A donor in a parabolic well

The confinement has ω_z = 2. In effective atomic units and without spin, H = ½p² + 2z² − 1/r. Enclose E, the second level with L_z = m = 0 and odd parity under z → −z, in the 3D continuum.

Bounds, including intermediate ones, are rounded outwards (lower ones down, upper ones up), and each ε up to which W ≥ 0 is proved is rounded down. Gaps and percentages come from the printed numbers.

Expanded, H = H₀ − 1/r with H₀ = ½p² + 2z². Its spectrum in the sector starts at E₀ = 1.5·2 = 3.

Dropping the harmonic terms leaves the Coulomb level n = 3, so E ≥ −1/18. Giving 0.09p² to the attraction puts its level n = 3 at −(1/18)/0.18. Then H₀ − 0.09p² starts at 3·√0.82 ≥ 2.7166. Together, E ≥ 2.4079.

To prove E ≥ ε, show that H − ε has at most one negative eigenvalue. For a share t of the kinetic energy, write H − ε = [t(p² + λ²)/2 − 1/r] + W. The bracket is diagonal in the Sturmians, which are Coulomb functions with the common exponent λ and ⟨1/r⟩ = 1. Its entries are tλn − 1, with n = radial nodes + ℓ + 1, so only the first few are negative. If W ≥ 0, then W ≥ WP(PWP)⁻¹PW for any projector P (Aronszajn), and with P on a few Sturmians that leaves a finite matrix. For one function φ, with w = ⟨s, Wφ⟩ on each Sturmian s, the determinant changes sign, so that one negative eigenvalue is lifted, if ⟨φ, Wφ⟩ + Σw²/(tλn − 1) < 0. Sturmians left out of a table have w = 0.

Take t = 0.12, λ = 2.5 and ε = 2.43. Then H₀ − 0.06p² starts at 3·√0.88 ≥ 2.8142. That is at least ε + tλ²/2 = 2.805, so W ≥ 0. For the single Sturmian φ with nℓ = 3p,
  Wφ = [6.6/r − 5.555 + 2z²]φ.
The table has each operator's element between s and φ at λ = 1. By scaling, w is their sum with the weights −5.555/2.5 = −2.222 and 2/2.5³ = 0.128, plus 6.6 for s = φ.
s (nℓ) | overlap | z² | w | tλn − 1 | w²/(tλn − 1)
2p | −1 | −27/2 | 0.4940 | −0.4 | −0.6101
3p | 3 | 36 | 4.542 | −0.1 | −206.3
4p | −√10/2 | −27√10/2 | −1.951 | 0.2 | 19.03
4f | 0 | −6√10 | −2.429 | 0.2 | 29.50
5p | 0 | 54√5/5 | 3.091 | 0.5 | 19.11
5f | 0 | 42√5/5 | 2.404 | 0.5 | 11.56
6p | 0 | −9√35/10 | −0.6815 | 0.8 | 0.5806
6f | 0 | −9√10/5 | −0.7286 | 0.8 | 0.6636
The last column and ⟨φ, Wφ⟩ = 4.542 add up to −120 < 0. That lifts one of the two negative eigenvalues, so E ≥ 2.43.

Now P takes all Sturmians with n ≤ N. The upper bound is Rayleigh–Ritz's in the same shells, with its own λ, and both are checked in interval arithmetic.
N | functions | λ | t | lower | upper | gap/binding | seconds, given λ
3 | 2 | 2.2 | 0.12 | 2.52 | 7.4 | 37 | 0.02
4 | 4 | 1.8 | 0.13 | 2.58 | 5.0 | 18 | 0.02
6 | 9 | 3 | 0.053 | 2.68 | 3.83 | 8.7 | 0.02
8 | 16 | 2.5 | 0.055 | 2.74 | 3.44 | 5.3 | 0.02
11 | 30 | 3 | 0.034 | 2.795 | 3.21 | 3.1 | 0.03
15 | 56 | 3 | 0.029 | 2.825 | 3.02 | 1.5 | 0.04
21 | 110 | 3 | 0.027 | 2.837 | 2.920 | 0.63 | 0.05
29 | 210 | 4 | 0.016 | 2.847 | 2.882 | 0.26 | 0.1
41 | 420 | 4 | 0.0146 | 2.8611 | 2.8691 | 0.060 | 1
52 | 676 | 5 | 0.0096 | 2.8654 | 2.8674 | 0.015 | 2
The binding energy obeys 0.1326 ≤ E₀ − E ≤ 0.1346, and relative gaps use its lower end. The earlier lower bounds fall short of the best upper one by 2200% (free atom), 347% (shared kinetic energy) and 330% (one-function projection).

Keeping only the lowest angular momenta, at N = 29 and the same λ, with t searched afresh:
max ℓ | its weight in ψ at N = 52 (uncertified) | lower | upper
1 | 0.0824 | 2.44 | 6.2
3 | 0.1153 | 2.62 | 4.5
5 | 0.1707 | 2.71 | 3.73
7 | 0.1713 | 2.76 | 3.39
9 | 0.1415 | 2.790 | 3.20

At N = 29 and λ = 4, a small t leaves more Sturmians with tλn < 1, and a large t makes W ≥ 0 fail sooner:
t | 1/(tλ) | W ≥ 0 is proved up to ε = | lower
0.002 | 125 | 2.9809 | none found
0.004 | 62.5 | 2.9619 | none found
0.009 | 27.8 | 2.9144 | 1.4
0.016 | 15.6 | 2.8479 | 2.847
0.032 | 7.81 | 2.6956 | 2.695

The best Ritz function's moments (uncertified) are ⟨1/r⟩ ≈ 0.234, ⟨x² + y²⟩ ≈ 36.6 and ⟨z²⟩ ≈ 0.746.

Other levels, bounded the same way:
sector | level | lower | upper | level − E ≥ | ≤
m = 0, even in z | 1 | 0.15213 | 0.15215 | −2.71527 | −2.71325
m = 1, even in z | 1 | 0.79596 | 0.79612 | −2.07144 | −2.06928
m = 1, odd in z | 1 | 2.8153 | 2.8167 | −0.0521 | −0.0487
m = 0, odd in z | 1 | 2.46953 | 2.46954 | −0.39787 | −0.39586

Varying a factor on the confining frequencies:
factor | E₀ | binding at least | at most
0.3 | 0.9 | 0.11213 | 0.11221
0.7 | 2.1 | 0.1262 | 0.1293
1 | 3 | 0.1326 | 0.1346